Two coupled potential curves

(a) A particle on the line with two internal states has H = −d²/dx² + [[V₁, C], [C, V₂]] (ħ²/2m = 1), with V₁ = x², V₂ = x² + 1 and C = x/2. Enclose its lowest energy E₀.
(b) As in (a), with V₂ = x² + 4.

Bounds are rounded outwards (lower ones down, upper ones up). Gaps and percentages come from the rounded numbers as printed.

(a) Each channel obeys −d²/dx² ≥ W′ − W² with a W of its own. So with Uᵢ = Vᵢ + Wᵢ′ − Wᵢ², H ≥ E if U₁ > E and (U₁ − E)(U₂ − E) ≥ C² everywhere.

Take W₁ = W₂ = 7x/8, and E = 17/20. Then
  U₁ − E = 15x²/64 + 1/40
  U₂ − E = 15x²/64 + 41/40
  (U₁ − E)(U₂ − E) − C² = 225x⁴/4096 − x²/256 + 41/1600 = (225/4096)(x² − 8/225)² + 23/900
so E₀ ≥ 17/20 = 0.85.

Upper bound. Put exp(−a(x − bᵢ)²/2) in channel i, with overlap exp(−a(b₁ − b₂)²/4). For a = 1, b₁ = 0 and b₂ = 1, the channels' energies are 1/2 + 1/2 = 1 and 1/2 + 1/2 + 2 = 3, and their coupling is e^(−1/4)/4. So E₀ ≤ 2 − √(1² + e^(−1/2)/16) < 0.982.

So 0.850 ≤ E₀ ≤ 0.982, a gap of 14% of the height above the lower adiabatic curve's minimum (0.958). Numerically (uncertified) E₀ ≈ 0.9580. On the same scale the lower bound misses it by 11%, and the upper by 2.5%.

(b) Take W₁ = W₂ = 19x/20, and E = 15/16. Then
  U₁ − E = 39x²/400 + 1/80
  U₂ − E = 39x²/400 + 321/80
  (U₁ − E)(U₂ − E) − C² = 1521x⁴/160000 + 2279x²/16000 + 321/6400
so E₀ ≥ 15/16 > 0.937.

For a = 1, b₁ = 0 and b₂ = 1, the channels' energies are 1/2 + 1/2 = 1 and 1/2 + 1/2 + 5 = 6, and their coupling is e^(−1/4)/4. So E₀ ≤ 7/2 − √((5/2)² + e^(−1/2)/16) < 0.993.

So 0.937 ≤ E₀ ≤ 0.993, a gap of 5.7% of the height above the lower adiabatic curve's minimum (0.979). Numerically (uncertified) E₀ ≈ 0.9790. On the same scale the lower bound misses it by 4.3%, and the upper by 1.4%.